Relaxation rate of a birth–death process with division

A count n = 0, 1, 2, … rises by one at rate b(n) = 2 + 3n (inflow + division) and falls by one at rate d(n) = 0.25n + n(n − 1) (decay + pairwise competition). Bound the generator's gap Δ, with no cut-off on n.

Bounds are rounded outwards (lower ones down, upper ones up), and the constant B in Hardy's inequality is rounded up. Percentages come from the printed bounds.

For any observable f, the differences f(n+1) − f(n) decay under a tridiagonal matrix whose row n is −d(n), a(n) = b(n) + d(n+1), −b(n+1). Constants drop out, so its lowest level is Δ. A positive trial vector with successive ratios v(n) gives Chen's Barta-type bound Δ ≥ inf κ(n), κ = a(n) − d(n)/v(n−1) − b(n+1)v(n).
With v = 1, κ = 2n − 2.75, and runs −2.75, −0.75, 1.25, 3.25, 5.25, 7.25, …. Its least value is at n = 0, and gives no bound.

From π(n+1)/π(n) = b(n)/d(n+1), the equilibrium π runs 0.0124, 0.0994, 0.1989, 0.2357, 0.1995, 0.1314, 0.0709, 0.0324, 0.0129, 0.0045, …, with median 3. Hardy's inequality gives Δ ≥ 1/(4B), where B is the largest product of a tail's probability and the resistance Σ1/(πb) between it and the median. From the unrounded π, the largest on each side are 0.01243 × 42.86 for n ≤ 0 and 0.2541 × 0.7438 for n ≥ 5. So Δ ≥ 1/(4 × 0.533) ≥ 0.469.

To force κ ≥ x, take p(n) = b(n+1)v(n) from the pivots p(n) = a(n) − x − b(n)d(n)/p(n−1):
n | b | d | a | p at x = 1.83, rounded down | at 1.84, up
0 | 2 | 0 | 2.25 | 0.42 | 0.41
1 | 5 | 0.25 | 7.5 | 2.69 | 2.62
2 | 8 | 2.5 | 14.75 | 5.48 | 5.28
3 | 11 | 6.75 | 24 | 8.62 | 8.1
4 | 14 | 13 | 35.25 | 12.3 | 11
5 | 17 | 21.25 | 48.5 | 17.3 | 13.9
6 | 20 | 31.5 | 63.75 | 25.5 | 16.6
7 | 23 | 43.75 | 81 | – | 18.6
8 | 26 | 58 | 100.25 | – | 17.4
9 | 29 | 74.25 | 121.5 | – | −4.09
As p(6) ≥ b(7), continue with v = 1. Then κ(7 + j) − 1.83 ≥ 2j + 9.42 ≥ 0, so Δ ≥ 1.83. The pivot −4.09 shows that a finite block has a level at or below 1.84, so Δ ≤ 1.84.

The same two tests, with x optimized:
pivots kept | tail v | Δ ≥ | Δ ≤ | width over the best upper bound | seconds
2 | 1 | none | 2.03 | – | 0.03
3 | 1 | 0.539 | 1.938 | 76% | 0.02
5 | 1 | 1.766 | 1.867 | 5.5% | 0.02
7 | 1 | 1.8336 | 1.8438 | 0.55% | 0.02
9 | 1 | 1.83786 | 1.83883 | 0.053% | 0.02
10 | 1 | 1.83808 | 1.83836 | 0.015% | 0.03
12 | 1 | 1.83815 | 1.83818 | 0.0016% | 0.03

So 1.83815 ≤ Δ ≤ 1.83818, a width of 0.0016% of the upper bound. Hardy reaches 26% of that bound. The test function n has ⟨b⟩/Var n ≈ 12.4/2.95, about 2.29 times that bound (uncertified).